A separable force with a repulsive part

(a) An s wave u(r), with u(0) = 0, has the energy ∫u′² − g(∫Au)² + h(∫Bu)², where A = e^(−r), B = e^(−4r), g = 8 and h = 6. Enclose its lowest energy E₀.
(b) As in (a), with g = 20.

Bounds are rounded outwards (lower ones down, upper ones up), and the test's values are rounded towards 1. Gaps and percentages come from the rounded numbers as printed.

(a) Dropping both positive terms, E₀ ≥ −g∫A² = −8(1/2) = −4. To keep the kinetic energy, let [·, ·] be the form of the inverse of κ² − d²/dr², so that [e^(−ar), e^(−br)] = 1/((a + b)(a + κ)(b + κ)). By Cauchy–Schwarz, E₀ ≥ −κ² exactly when g([A, A] − [A, B]²/(1/h + [B, B])) ≤ 1.

Without the repulsion, κ = 9/8 passes, as g[A, A] = 8(32/289) = 256/289 ≤ 1. So E₀ ≥ −81/64.

At κ = 1, [A, A] = 1/8, [A, B] = 1/50 and [B, B] = 1/200. The test gives 8(1/8 − (1/50)²/(103/600)) ≤ 0.982, so E₀ ≥ −1.

At κ = 11/12, [A, A] = 72/529, [A, B] = 144/6785 and [B, B] = 18/3481. The test gives 8(72/529 − (144/6785)²/(3589/20886)) ≥ 1.067, so E₀ < −121/144.

So −1.000 ≤ E₀ ≤ −0.840, a gap of 17% of the binding energy. Numerically (uncertified) E₀ ≈ −0.9626. On the same scale the lower bounds −4.000, −1.266 and −1.000 miss it by 316%, 32% and 3.9%, and the upper by 13%.

(b) Dropping both positive terms, E₀ ≥ −g∫A² = −20(1/2) = −10.

Without the repulsion, κ = 7/3 passes, as g[A, A] = 20(9/200) = 9/10 ≤ 1. So E₀ ≥ −49/9.

At κ = 9/4, [A, A] = 8/169, [A, B] = 16/1625 and [B, B] = 2/625. The test gives 20(8/169 − (16/1625)²/(637/3750)) ≤ 0.936, so E₀ ≥ −81/16.

At κ = 2, [A, A] = 1/18, [A, B] = 1/90 and [B, B] = 1/288. The test gives 20(1/18 − (1/90)²/(49/288)) ≥ 1.096, so E₀ < −4.

So −5.07 ≤ E₀ ≤ −4.00, a gap of 23% of the binding energy. Numerically (uncertified) E₀ ≈ −4.590. On the same scale the lower bounds −10.00, −5.45 and −5.07 miss it by 118%, 19% and 10%, and the upper by 13%.